Local-energy lower bounds in the S sector of charges −2, −1, +5 with masses 1, 4, 1

Particles 1, 2 and 3 have charges −2, −1, +5 and masses 1, 4, 1, and move in continuous space. With ħ = 1,
H = p₁²/2 + p₂²/8 + p₃²/2 − 10/r₁ − 5/r₂ + 2/r₁₂,
where r₁ and r₂ are measured from particle 3 and p₃ = −p₁ − p₂.
The S sector has L = 0 and even parity. Its continuum starts at E∞ = −25, the 1s energy of the pair (1, 3), whose reduced mass is 0.5. Bound the bottom E₁ of its spectrum from below without knowing any higher level, with gaps relative to the binding energy B = E∞ − E₁.

Bounds and the final range are rounded outwards (lower ends down, upper ends up). Gaps come from the printed numbers.

Barta's inequality. Take φ = exp(−S), which needn't be normalizable. Writing ψ = φf gives ⟨H⟩ = ∫ |φ|² Σᵢ|∇ᵢf|²/(2mᵢ) + ⟨Hφ/φ⟩, so E₁ is at least the infimum of the local energy Hφ/φ = V + Σᵢ(ΔᵢS − |∇ᵢS|²)/(2mᵢ). The poles of the potential V cancel if S's slope in each distance is exactly that pair's reduced mass times its attraction, here 0.5 × 10, 0.8 × 5 and −0.8 × 2. That gives S₀ = 5r₁ + 4r₂ − 1.6r₁₂ and, with θᵢ the angle at particle i,
Hφ/φ = −36.6 + 8 cos θ₁ + 1.6 cos θ₂ − 20 cos θ₃.
This is least on a straight line, since a stationary triangle would need all three cosines' coefficients to share a strict sign. With particle 1, 2 or 3 in the middle it is −63, −50.2 or −7, so E₁ ≥ −63. Dropping the repulsion and p₃² gives −100, which is worse. From above, 126 Hylleraas terms give E₁ ≤ −31.295, which sets the scale B ≈ 6.295.

Cubic corrections. Take S = S₀ + P/(ℓ² + r₁² + r₂²) with ℓ = 0.5, where the cubic P leaves those slopes unchanged wherever two particles meet. Hφ/φ is concave in P, so the best P solves a convex problem. Its terms were dropped one at a time, always the one least missed on a sample of triangles. The table admits them in the reverse order, and gives the best bound so far:
term added | E₁ ≥ | gap/B
r₁₂² | −63 | 5.0
r₂(r₁² − r₁₂²) | −53.4 | 3.5
r₁³ | −48.2 | 2.7
[r₁r₂(r₁ + r₂ − r₁₂) + r₁₂(r₁² + r₂²)/2] | −47.6 | 2.6
r₁₂³ | −47.1 | 2.5
r₁(r₂² − r₁₂²) | −45.5 | 2.3
r₂³ | −42.7 | 1.8
r₂² | −41.7 | 1.7
r₁² | −41.3 | 1.6
r₁₂(r₁² − r₂²) | −41.14 | 1.6
With all the terms, ℓ = 0.2 gives −43.3, ℓ = 1 gives −44 and ℓ = 3 gives −54.2.

Certificates. Clearing denominators turns Hφ/φ − E into a polynomial of degree 11, and its Bernstein coefficients are checked to be nonnegative on boxes of size and shape that cover all triangles, however large. With P's coefficients rounded, which can cost a little,
P = 1.4r₁₂² − 1.3r₂(r₁² − r₁₂²) proves E₁ ≥ −54.1;
P = 1.28r₁₂² − 1.68r₁³ − 0.489r₁₂³ − 1.58r₂(r₁² − r₁₂²) + 0.953[r₁r₂(r₁ + r₂ − r₁₂) + r₁₂(r₁² + r₂²)/2] proves E₁ ≥ −47.2;
P = 0.2r₁² + 0.69r₂² + 1.4r₁₂² − 2.5r₁³ − 2.7r₂³ − 1.9r₁₂³ − 2.3r₁(r₂² − r₁₂²) − 2.8r₂(r₁² − r₁₂²) + 3.2[r₁r₂(r₁ + r₂ − r₁₂) + r₁₂(r₁² + r₂²)/2] proves E₁ ≥ −41.5. On a few triangles, the local energy of S₀ compares as follows with that for the last P, whose three parts use the unrounded slopes:
r₁, r₂, r₁₂ | Hφ/φ for S₀ | S's three slopes | V | terms linear in S | quadratic term | Hφ/φ
0.2, 0.4, 0.2 | −63 | 4.74, 2.93, 0.684 | −53 | 62 | −39 | −30
0.2, 0.4, 0.6 | −7 | 4.65, 3.18, 1.93 | −59.2 | 49.6 | −26.0 | −35.6
0.2, 1, 0.8 | −63 | 4.96, 0.854, 2.15 | −53 | 54 | −22 | −21
0.2, 1, 1.2 | −7 | 5.16, 1.19, 1.50 | −53.333 | 51.525 | −30.943 | −32.751
0.4, 0.2, 0.2 | −50 | 3.33, 4.28, 0.596 | −40.0 | 46.8 | −38.4 | −31.6
0.4, 2, 2 | −36 | 5.19, 0.986, 1.34 | −27 | 26 | −30 | −31
0.6, 0.8, 1 | −31 | 3.41, 2.00, 1.92 | −21 | 10 | −21 | −32
1, 0.4, 0.8 | −43 | 1.91, 4.24, 1.69 | −20.0 | 18.9 | −24.4 | −25.5

What holds the cubic bound down at ℓ = 0.5. The dual optimum (uncertified) is a distribution over the triangles where Hφ/φ is least. Each row merges nearby triangles and shows the heaviest:
weight | r₁, r₂, r₁₂
45% | 0.271, 0.441, 0.587
26% | 0.162, 0.162, ≈ 0 (flat)
12% | infinitely large, as 1.00 : 1.00 : ≈ 0 (flat)
7% | 0.278, 0.017, 0.261 (flat)
7% | infinitely large, as ≈ 0 : 1.00 : 1.00 (flat)
3% | ≈ 0, 0.384, 0.384 (flat)
< 1% | all others

Higher degrees. Take S = S₀ + P/(ℓ² + r₁² + r₂²)ⁿ, with P of degree 2n + 1 and ℓ from a coarse scan:
n | coefficients | ℓ | E₁ ≥ | gap/B | seconds
1 | 10 | 0.5 | −41.14 | 1.6 | 0.7
2 | 40 | 0.5 | −32.53 | 0.20 | 4
3 | 98 | 0.3 | −31.492 | 0.031 | 30
So −31.492 ≤ E₁ ≤ −31.295. The binding energy lies between 6.295 and 6.492.